The saturation field of the spin-3/2 Heisenberg chain with biquadratic and bicubic exchange

Each site n ∈ ℤ has a spin Sₙ of length 3/2 (ħ = 1), and

H = H₀ − h Sᶻ_total, with H₀ = Σₙ [Sₙ·Sₙ₊₁ − 0.5 (Sₙ·Sₙ₊₁)² + 0.1 (Sₙ·Sₙ₊₁)³].

Bracket h_sat, the least h at which the polarized state is a ground state.

Bounds, and their ratios to the one-magnon threshold h₁, are rounded outwards (lower ones down, upper ones up), sometimes with a tiny safety margin. Those ratios and the excesses come from the printed numbers.

The polarized state has ⟨H₀⟩ = 9/4 − 0.5 × 81/16 + 0.1 × 729/64 = 549/640 per site. A magnon (one spin lowered by a step) of momentum k costs h + T(k), with T(k) = −1.93125 + 1.93125 cos k.

With u = cos k, h + T = h + (309/160)u − 309/160. This is h at k = 0 and h − 3.8625 at k = π. Over all k, the largest root in h occurs at k = π. Below it a magnon lowers the energy, so h_sat ≥ h₁ = 3.8625, where h + T = (309/160)(u + 1).

N magnons that change H₀ by E prove h_sat ≥ −E/N. A site named twice is lowered twice. On Bloch sums of the magnon pairs S₁S₁, S₁S₂, S₁S₃ and S₁S₄ with momentum 0, H₀ changes by [[−11.3625, 3.7875√3, 0, 0], [3.7875√3, −5.71875, 1.93125, 0], [0, 1.93125, −3.8625, 1.93125], [0, 0, 1.93125, −3.8625]], with lowest level at most −15.7806, so h_sat ≥ 7.8903, above h₁. Each row below limits the span from the first magnon to the last, in sites, which cramps the larger N.

N | greatest span | states | momentum | mean span | h_sat ≥ | above h₁?
2 | 48 | 49 | 0 | 0.3 | 7.8903 | yes
3 | 24 | 325 | π | 0.6 | 9.4235 | yes
4 | 12 | 454 | 0 | 2.5 | 8.3290 | yes
5 | 8 | 478 | π | 4.0 | 8.7953 | yes
6 | 6 | 392 | 0 | 4.1 | 9.2224 | yes

The three magnons favour S₁S₁S₁ (52%), S₁S₁S₂ (21%) and S₁S₂S₂ (21%), with the rest spread over other configurations.

From above, H is the sum of the translates of

K = S₁·S₂ − (1/2) (S₁·S₂)² + (1/10) (S₁·S₂)³ − h[(1/2) (Sᶻ₁ + Sᶻ₂)],

whose polarized state lies below all its states with 1, 2, 3 and 4 magnons beyond h ≈ 3.862, 9.469, 11.27500 and 4.734 respectively (no larger number needs more than the highest of these), so h_sat ≤ 11.27501. Longer runs of sites, and added terms that cancel between translates, give these upper bounds:

cluster | equal shares | best terms added | excess over 9.4235 | time
S₁S₂ | 11.27501 | 11.27501 | 20% | 0.04 s
S₁S₂S₃ | 12.346 | 10.090 | 7.1% | 0.07 s
S₁…S₄ | 11.807 | 9.585 | 1.7% | 0.2 s

So 9.4235 ≤ h_sat ≤ 9.585, which is 2.4 to 2.5 times h₁. The lower bound comes from the row with N = 3 and greatest span 24, and the upper from the row S₁…S₄, by separate certificates that are not printed.

With coupling g on (Sₙ·Sₙ₊₁)³, and 2, 3 and 4 magnons kept within spans of only 32, 16 and 10 sites, which can understate or hide their binding:

g | h₁ | reached at | from 2 to 4 magnons | best upper bound on S₁…S₄
0.05 | 2.68125 | k = π | 7.6174 (N = 3) | 7.7506
0.15 | 5.04375 | k = π | 11.2298 (N = 3) | 11.4188
0.2 | 6.225 | k = π | 13.0363 (N = 3) | 13.2530
0.3 | 8.5875 | k = π | 16.6494 (N = 3) | 16.9214
0.4 | 10.95 | k = π | 20.2628 (N = 3) | 20.5898